Two qubits with antisymmetric exchange, and one mode with tilted coupling

With Pauli matrices X, Y, Z and an untruncated oscillator a, in units of a's quantum,
H = 0.25Z₁ + 0.5Z₂ − 0.25(X₁Z₂ − Z₁X₂) + a†a + (0.5X₂ + 0.25Z₂)(a + a†).
Bound the ground energy E from below, by sums of squares and by constraints on the ground state's moments.

Bounds are rounded outwards (lower ones down, upper ones up). Gaps and percentages come from the printed numbers, unless stated otherwise.

H is real. A Ritz state with up to 8 quanta gives E ≤ −1.06597109, which is S ≈ 0.153 below the uncoupled level at −0.913. Dropping the square A†A with A = 0.5X₂ + 0.25Z₂ + a leaves −0.3125 + 0.25Z₁ + 0.5Z₂ − 0.25(X₁Z₂ − Z₁X₂), so E ≥ −1.2251, a gap of 1.0 S.

Any other squares A†A may be dropped too, if what remains acts on the qubits alone. Letting A combine a, a† and qubit operators of the same symmetry gives −1.0776, closing 93% of that gap. Further terms in A, the best pair first, with the runners-up in brackets:
Z₁Z₂a and Z₁Z₂a†: −1.0685, 98% closed (in their place, the pair with Z₂a would reach about −1.0697 and that with X₁X₂a −1.0698).
X₂a and X₂a†: −1.06691, 99% closed (in their place, the pair with iZ₁Y₂a would reach about −1.06691 and that with X₁a −1.06727).

Pruned and rounded, such a certificate is H = R + Σ Qᵢⱼvᵢ†vⱼ, with Q positive semidefinite and given by its lower triangle:
v = (Z₁, X₂, iY₂, Z₂, iX₁Y₂, iZ₁Y₂, a, a†, Z₁Z₂a, Z₁Z₂a†),
Q = [0.05; 0.06, 0.359; −0.012, −0.107, 0.034; 0.003, 0.082, −0.026, 0.023; 0.025, 0.148, −0.044, 0.034, 0.063; 0.075, 0.165, −0.043, 0.025, 0.069, 0.136; 0.014, 0.123, −0.037, 0.03, 0.051, 0.049, 0.046; 0.014, 0.122, −0.037, 0.03, 0.051, 0.049, 0.043, 0.044; 0.193, 0.042, 0.014, −0.04, 0.017, 0.248, −0.016, −0.016, 0.902; −0.003, 0.042, −0.014, 0.012, 0.017, 0.007, 0.016, 0.016, −0.043, 0.008].
Expanding reproduces H's terms with oscillators, for example:
X₂a: 0.123 + 0.122 + 0.248 + 0.007 = 0.5
Z₂a: 0.193 − 0.003 + 0.03 + 0.03 = 0.25
a†a: 0.046 + 0.044 + 0.902 + 0.008 = 1
Z₁a: 0.014 + 0.014 − 0.04 + 0.012 = 0
iY₂a: 0.037 − 0.037 = 0
iX₁Y₂a: −0.051 + 0.051 = 0
iY₁X₂a: −0.017 + 0.017 = 0
Z₁X₂a: 0.014 − 0.014 = 0
iZ₁Y₂a: −0.042 + 0.042 − 0.049 + 0.049 = 0
a²: 0.043 − 0.043 = 0
What remains is R = −0.717 + 0.088X₁ + 0.336Z₁ + 0.052X₂ + 0.286Z₂ − 0.068X₁X₂ + 0.046X₁Z₂ + 0.05Y₁Y₂ + 0.08Z₁X₂ + 0.292Z₁Z₂, whose lowest eigenvalue gives E ≥ −1.085. This short version closes 88% of the first gap.

Allowing every A that is linear in the oscillator is the same as minimizing ⟨H⟩ over moments of degree 2 with all ⟨A†A⟩ ≥ 0, and gives −1.06654. An eigenstate also has ⟨[H, O]⟩ = 0, which that optimum violates. Of the most violated cases, these four gain most, with shares from unrounded bounds:
[H, X₁Z₂a] = −0.25X₁ − 0.5iX₁Y₂ − X₁Z₂a + 0.5iY₁Z₂a − i(X₁Y₂a² + X₁Y₂a†a) has the mean −0.013. Imposed alone, it closes 20% of what is left.
[H, iY₁a²] = −iY₁X₂a − 0.5iY₁Z₂a + 0.5X₁a² − 2iY₁a² + 0.5(X₁X₂a² + Z₁Z₂a²) has the mean −0.014. Imposed alone, it closes 19% of what is left.
[H, X₁a²] = −X₁X₂a − 0.5X₁Z₂a − 2X₁a² + 0.5iY₁a² + 0.5iY₁X₂a² has the mean 0.018. Imposed alone, it closes 17% of what is left.
[H, iY₁a†a] = 0.5i(Y₁X₂a − Y₁X₂a†) + 0.25i(Y₁Z₂a − Y₁Z₂a†) + 0.5X₁a†a + 0.5(X₁X₂a†a + Z₁Z₂a†a) has the mean −0.0050. Imposed alone, it closes 12% of what is left.
A ground state has ⟨O†[H, O]⟩ ≥ 0 as well, since O cannot lower its energy. One case limits the fourth moment:
O = a²: ⟨X₂a†²a + 0.5Z₂a†²a + 2a†²a²⟩ ≤ 0.

In the table O runs over the products whose commutator fits the degree, and ⟨Oᵢ†[H, Oⱼ]⟩ is a positive matrix.
constraints | moments | lower bound | gap/S | time
degree 2: squares | 51 | −1.06654 | 0.0037 | 10 ms
and [H, O] | 51 | −1.066029 | 3.8e-4 | 10 ms
and O†[H, O] | 51 | −1.06597206 | 6.3e-6 | 50 ms
degree 4: squares alone | 125 | −1.06654 | 0.0037 | 80 ms
and O†[H, O] for O = a² | 125 | −1.0659735 | 1.6e-5 | 50 ms
and [H, O] | 125 | −1.06597126 | 1.1e-6 | 60 ms
and O†[H, O] | 125 | −1.06597110* | 6.5e-8 | 0.2 s
*Proved, but the solver was too inaccurate to tell whether these constraints give more.
Squares of degree 4 alone gain nothing, as their quartic terms cannot cancel. The solver's residuals are bounded with the ground state's ‖aᵏψ‖ ≤ 0.75ᵏ, which follows from taking those powers for O. Maximizing ⟨H⟩ under the last row's constraints gives E ≤ −1.0659710 with no trial state.

With ⟨H⟩ held below the Ritz bound, the sixth row encloses these moments of the equal mixture of ground states:
moment | first row's optimum (uncertified) | proved
⟨Z₁⟩ | −0.685 | [−0.6834, −0.6833]
⟨Z₂⟩ | −0.798 | [−0.8000, −0.7999]
⟨X₁Z₂⟩ | 0.661 | [0.6632, 0.6633]
⟨Z₁X₂⟩ | −0.378 | [−0.3771, −0.3770]
⟨X₂a⟩ | −0.249 | [−0.2450, −0.2449]
⟨Z₂a⟩ | −0.180 | [−0.1785, −0.1784]
⟨a²⟩ | 0.169 | [0.1670, 0.1672]
⟨a†a⟩ | 0.102 | [0.0991, 0.0992]